A donor in a parabolic well and a parallel magnetic field

The confinement has ω_x = 0.1, and B = 0.2 lies along z. In effective atomic units and without spin, H = ½(p + A)² + 0.005x² − 1/r, with A = (0, 0.2x, 0). Enclose E, the lowest level with even parity under (x, y) → (−x, −y) and even parity under z → −z, in the 3D continuum.

Bounds, including intermediate ones, are rounded outwards (lower ones down, upper ones up). Gaps and percentages come from the printed numbers.

Expanded, H = H₀ − 1/r with H₀ = ½p² + 0.025x² + 0.2x p_y. Its normal modes have Ω⁴ − 0.05Ω² = 0, or Ω = 0 and 0.2236, and motion along z is free. So its spectrum in the sector starts at E₀ ≈ 0.1118.

By the diamagnetic inequality, 0.4985(p + A)² − 1/r ≥ −0.5/0.997. The rest of H is at least 0.0027, so E ≥ −0.4989. Giving 0.095p² to the attraction puts its level n = 1 at −0.5/0.19. Then H₀ − 0.095p² has Ω⁴ − 0.0405Ω² = 0, or Ω = 0 and 0.2012, so it's at least 0.1006. Together, E ≥ −2.5310. From above, the trial function e^(−λr) with nℓ, m = 1s, 0 has ⟨H⟩ = 0.5λ² − λ + 0.025/λ², and λ = 1 gives E ≤ −0.475.

To prove E ≥ ε, show that H − ε has no negative eigenvalue. For a share t of the kinetic energy, write H − ε = [t(p² + λ²)/2 − 1/r] + W. The bracket is diagonal in the Sturmians, which are Coulomb functions with the common exponent λ and ⟨1/r⟩ = 1. Its entries are tλn − 1, with n = radial nodes + ℓ + 1, so only the first few are negative. If W ≥ 0, then W ≥ WP(PWP)⁻¹PW for any projector P (Aronszajn), and with P on a few Sturmians that leaves a finite matrix. For one function φ, with w = ⟨s, Wφ⟩ on each Sturmian s, the determinant changes sign, so that one negative eigenvalue is lifted, if ⟨φ, Wφ⟩ + Σw²/(tλn − 1) < 0. Sturmians left out of a table have w = 0.

Take t = 0.18, λ = 3.5 and ε = −1.06. Then H₀ − 0.09p² has Ω⁴ − 0.041Ω² = 0, or Ω = 0 and 0.20248, so it's at least 0.10124. That is at least ε + tλ²/2 = 0.0425, so W ≥ 0. For the single Sturmian φ with nℓ, m = 1s, 0,
  Wφ = [2.87/r − 5.065 + 0.025x² + 0.2x p_y]φ.
The table has each operator's element between s and φ at λ = 1. By scaling, w is their sum with the weights −5.065/3.5 ≈ −1.4471, 0.025/3.5³ ≈ 5.8309e-4 and 0.2/3.5 ≈ 0.057143, plus 2.87 for s = φ.
s (nℓ, m) | overlap | x² | x p_y | w | tλn − 1 | w²/(tλn − 1)
1s, 0 | 1 | 1 | 0 | 1.4235 | −0.37 | −5.4766
2s, 0 | −√2/2 | −3√2/2 | 0 | 1.0220 | 0.26 | 4.0172
3s, 0 | 0 | √3 | 0 | 0.0010099 | 0.89 | 1.15e-6
3d, 2 | 0 | 3/2 | 1/2 | 0.029446 | 0.89 | 9.74e-4
3d, 0 | 0 | −√6/2 | 0 | −7.1414e-4 | 0.89 | 5.73e-7
3d, −2 | 0 | 3/2 | −1/2 | −0.027697 | 0.89 | 8.62e-4
4s, 0 | 0 | −1/2 | 0 | −2.9155e-4 | 1.52 | 5.59e-8
4d, 2 | 0 | −√6/4 | 0 | −3.5707e-4 | 1.52 | 8.39e-8
4d, 0 | 0 | 1/2 | 0 | 2.9155e-4 | 1.52 | 5.59e-8
4d, −2 | 0 | −√6/4 | 0 | −3.5707e-4 | 1.52 | 8.39e-8
The last column and ⟨φ, Wφ⟩ = 1.4235 add up to −0.034 < 0. That lifts the bracket's only negative entry, so E ≥ −1.06.

Now P takes all Sturmians with n ≤ N. The upper bound is Rayleigh–Ritz's in the same shells, with its own λ, and both are checked in interval arithmetic.
N | functions | λ | t | lower | upper | gap/binding | seconds, given λ
1 | 1 | 3.5 | 0.18 | −1.06 | −0.475 | 0.98 | 0.01
2 | 2 | 2.6 | 0.2 | −0.60 | −0.476 | 0.21 | 0.01
3 | 6 | 1.6 | 0.2 | −0.511 | −0.4853 | 0.043 | 0.02
5 | 19 | 1.2 | 0.2 | −0.48629 | −0.485819 | 7.9e-4 | 0.02
7 | 44 | 1.5 | 0.19 | −0.485875 | −0.4858487 | 4.4e-5 | 0.02
10 | 110 | 2 | 0.19 | −0.48585232 | −0.48585151 | 1.4e-6 | 0.05
14 | 280 | 2 | 0.19 | −0.4858516202 | −0.4858516146 | 9.4e-9 | 0.3
With E₀ ≈ 0.11180339887, the binding energy obeys 0.5976550134 ≤ E₀ − E ≤ 0.5976550191, and relative gaps use its lower end. The earlier lower bounds fall short of the best upper one by 2.2% (diamagnetic inequality), 342% (shared kinetic energy) and 96.1% (one-function projection).

Perturbation theory from −1/2 adds 0.025 at first order, and −0.002240 (ℓ = 0) and −0.01208 (ℓ = 2) at second order. Its total, −0.48932, is below the best lower bound by 0.58% of the binding energy.

Keeping only the lowest angular momenta, at N = 7 and the same λ, with t searched afresh:
max ℓ | its weight in ψ at N = 14 (uncertified) | lower | upper
0 | 0.9890 | none found | −0.476
2 | 0.0107 | −0.4882 | −0.48558
4 | 2.2e-4 | −0.485943 | −0.485838

The best Ritz function's moments (uncertified), with the first trial's in brackets, are ⟨1/r⟩ ≈ 1.03 (1.00), ⟨x²⟩ ≈ 0.885 (1.00), ⟨y²⟩ ≈ 0.919 (1.00), ⟨z²⟩ ≈ 0.955 (1.00) and ⟨L_z⟩ ≈ 0.00330 (0).

Other levels, bounded the same way:
sector | level | lower | upper | level − E ≥ | ≤
even m, odd in z | 1 | −0.07169 | −0.07166 | 0.41416 | 0.41420
odd m, even in z | 1 | −0.12671 | −0.12669 | 0.35914 | 0.35917
odd m, odd in z | 1 | −0.00335 | −0.00304 | 0.48250 | 0.48282

Varying B:
B | E₀ | binding at least | at most
0.07 | 0.06103 | 0.55498 | 0.55505
0.14 | 0.08602 | 0.57654 | 0.57655
0.2 | 0.1118 | 0.59765 | 0.59766
0.28 | 0.1487 | 0.62607 | 0.62608